Delsarte–Yudin and Cohn–Woo three-point bounds for 91 particles on the sphere S¹⁰ with the Riesz repulsion 1/√r

N = 91 classical particles lie on the unit sphere in ℝ¹¹, and r is the chord between two. The energy E sums 1/√r over all 4095 pairs, and E₀ is its minimum.

Bounds are rounded outwards (lower ones down, upper ones up). The percentages that pairs and triples leave or close come from the printed bounds.

With t = x·y = 1 − r²/2, a pair has f(t) = 1/(2 − 2t)^(1/4). The zonal polynomials of S¹⁰ are P₁ = t, P₂ = (11t² − 1)/10, P₃ = (13t³ − 3t)/10, P₄ = (65t⁴ − 26t² + 1)/40, P₅ = (17t⁵ − 10t³ + t)/8, … By the addition theorem, each structure factor S_k = 1 + (2/91) Σ_pairs P_k(t) is a sum of squares. For h = Σ c_k P_k,
E = 4140.5 c₀ − 45.5 h(1) + Σ_pairs (f − h) + 45.5 Σ_(k≥1) c_k S_k,
so E₀ ≥ 4140.5 c₀ − 45.5 h(1) if h ≤ f and c₁, c₂, … ≥ 0.

Where should h touch f? The uniform moments are ⟨t^j⟩ = 0, 1/11, 0, 3/143, 0, … If S₁ to S_m vanished, a particle's 90 partners would have Σ t^j = 91⟨t^j⟩ − 1 = −1, 80/11, −1, 10/11, −1, … up to j = m. Rule m, the Gauss or Radau quadrature for these sums, puts w partners at each root t of a polynomial. As f's derivatives are nonnegative, its Hermite interpolant there is an h ≤ f. Each has c_k ≥ 0, and proves E₀ ≥ 45.5 Σ w f. The last column is the rule's own 1 + Σ w P_(m+1)(t), which no real configuration can make negative. All entries are calculated from the unrounded t and w.
m | polynomial | t (w) | f(t) | lower bound | S_(m+1)
1 | 90t + 1 | −0.011 (90) | 0.8386 | 3433.9 | −8.0
2 | (t + 1)(979t − 69) | −1 (6.86), 0.070 (83.14) | 0.7071, 0.8564 | 3460.3 | −7.6
3 | 869t² + 110t − 69 | −0.352 (36.87), 0.226 (53.13) | 0.7798, 0.8964 | 3475.111 | −0.33
4 | (t + 1)(897t² + 82t − 69) | −1 (0.31), −0.327 (38.78), 0.235 (50.91) | 0.7071, 0.7835, 0.8993 | 3475.491 | 1.2
At m = 5, 182t³ + 715t² + 68t − 55 has a root outside (−1, 1). Rule 4 has S₆ = 2.1, S₇ = 0.38, S₈ = 0.96, S₉ = 0.83, S₁₀ = 1.4, and nothing negative up to k = 18, so by duality those degrees add nothing.

For an explicit h of degree 4, round the nodes to −1, −0.3, −0.3, 0.2, 0.2 (doubled where h is tangent). Calculated unrounded and shown to 6 decimals, f's divided differences are
order 0: 0.707107, 0.787511, 0.787511, 0.88914, 0.88914
order 1: 0.114863, 0.151444, 0.203257, 0.277856
order 2: 0.052259, 0.103626, 0.149198
order 3: 0.042806, 0.091144
order 4: 0.040282
h = 0.707107 + 0.114863(t + 1) + 0.052259(t + 1)(t + 0.3) + 0.042806(t + 1)(t + 0.3)² + 0.040282(t + 1)(t + 0.3)²(t − 0.2)
= 0.840775 + 0.210402t + 0.135652t² + 0.0992t³ + 0.040282t⁴
= 0.853952 + 0.233295 P₁ + 0.137968 P₂ + 0.076308 P₃ + 0.024789 P₄.
Here f − h = (t + 1)(t + 0.3)²(t − 0.2)² f⁽⁵⁾(ξ)/120 ≥ 0, h(1) = 1.326312 and E₀ ≥ 3475.44.

Could real particles follow rule 4? Call its shells A, B, C. The polynomials ℓ_a = Σ ℓ_ak P_k that are 1 on shell a and 0 on the others are 0.0168 + 0.1099 P₁ + 1.0931 P₂, 0.3817 − 2.0203 P₁ − 2.4021 P₂, 0.6014 + 1.9104 P₁ + 1.309 P₂. Sums of their products would be uniform averages, so a pair in shell c, at t, would carry 91 Σ ℓ_ak ℓ_bk P_k(t)/n_k − ℓ_a(1)δ_bc − ℓ_b(1)δ_ac triangles with the other sides a and b, where n_k = 1, 11, 65 counts harmonics. The table uses the unrounded t and ℓ, and takes each triangle on one of its sides.
ab on c | Gram determinant | count
AA on A | −4 | −0.841
AB on A | −1.76 | 2.786
AC on A | −0.585 | −2.634
BB on A | −0.427 | −12.428
BC on A | −0.008 | 48.421
CC on A | −0.222 | 5.124
BB on B | 0.61 | 10.449
BC on B | 0.781 | 27.43
CC on B | 0.746 | 23.093
CC on C | 0.86 | 32.289
The count is negative for AA on A, AC on A and BB on A. The count is positive, although a negative determinant forbids the triangle, for AB on A, BC on A and CC on A.

For three distinct particles x, y, z let u = x·y, v = x·z, p = y·z − uv and q = (1 − u²)(1 − v²). The zonal polynomials of the azimuths about x become Q₀ = 1, Q₁ = p, Q₂ = (10p² − q)/9, Q₃ = (4p³ − pq)/3, Q₄ = (56p⁴ − 24p²q + q²)/33, Q₅ = (224p⁵ − 140p³q + 15pq²)/99, … Averaged over triples, M_k[i, j] = 89⟨u^i v^j Q_k⟩ + ⟨u^(i+j) (1 − u²)^k⟩ is positive semidefinite, by the same addition theorem, and the Gram determinant requires q ≥ p². A semidefinite program adds this up to total degree D, and interval arithmetic verifies its bound.
D | moments | nearest shells t (w) with w > 0.06, uncertified | lower bound | seconds
8 | 40 | −1 (0.3), −0.73 (0.1), −0.33 (38.8), 0.24 (50.9) | 3475.522 | 0.99
10 | 66 | −1 (0.1), −0.82 (0.6), −0.33 (33.9), −0.2 (5.4), 0.24 (50) | 3475.569 | 0.7
12 | 101 | …, −0.9 (0.1), −0.5 (6.2), −0.28 (33.6), 0.06 (2), 0.24 (48) | 3475.611 | 5.9
14 | 146 | …, −0.52 (4), −0.31 (32.2), −0.11 (4.3), 0.18 (10), 0.25 (39.3) | 3475.628 | 9.6
16 | 203 | …, −0.4 (8.7), −0.27 (27.7), 0.05 (2.6), 0.24 (45.9), 0.33 (2) | 3475.631 | 29

The best of 243 numerical descents has, numerically, 30 kinds of site, with t from −0.648 to 0.457. Its verified energy gives 3475.631 ≤ E₀ ≤ 3475.928. Random positions average 3502.00, so the correlation energy (the amount that the upper bound saves) is 26.07. Pairs alone leave 1.7% of the correlation energy. Triples close 7.1% of that at D = 8, 17.8% at D = 10, 27.5% at D = 12, 31.4% at D = 14 and 32.0% at D = 16, leaving 1.1%.

At D = 12 the gain over pairs (uncertified) falls to 29% without M₁, 41% without M₂ and 25% without M₃. It stays above 95% without any one of q ≥ p², M₀, M₄ and M₅. These tests don't cover the other constraints. At D = 16, S₁ to S₆ are 0, 0.00012, 0, 0.025, 1.4, 1.8 in the relaxed optimum (where 0 means under 10⁻⁴) and 1.4×10⁻⁹, 0.00049, 0.0066, 0.069, 1.6, 1.4 in the trial. On the trial, the certificate's slack comes from M₃ (36%), penalized triangles (28%), M₂ (14%), M₄ (13%) and smaller terms (9%). No pair's slack can exceed the gap, so interval bounds on it show that a ground state has every r ≥ 0.17.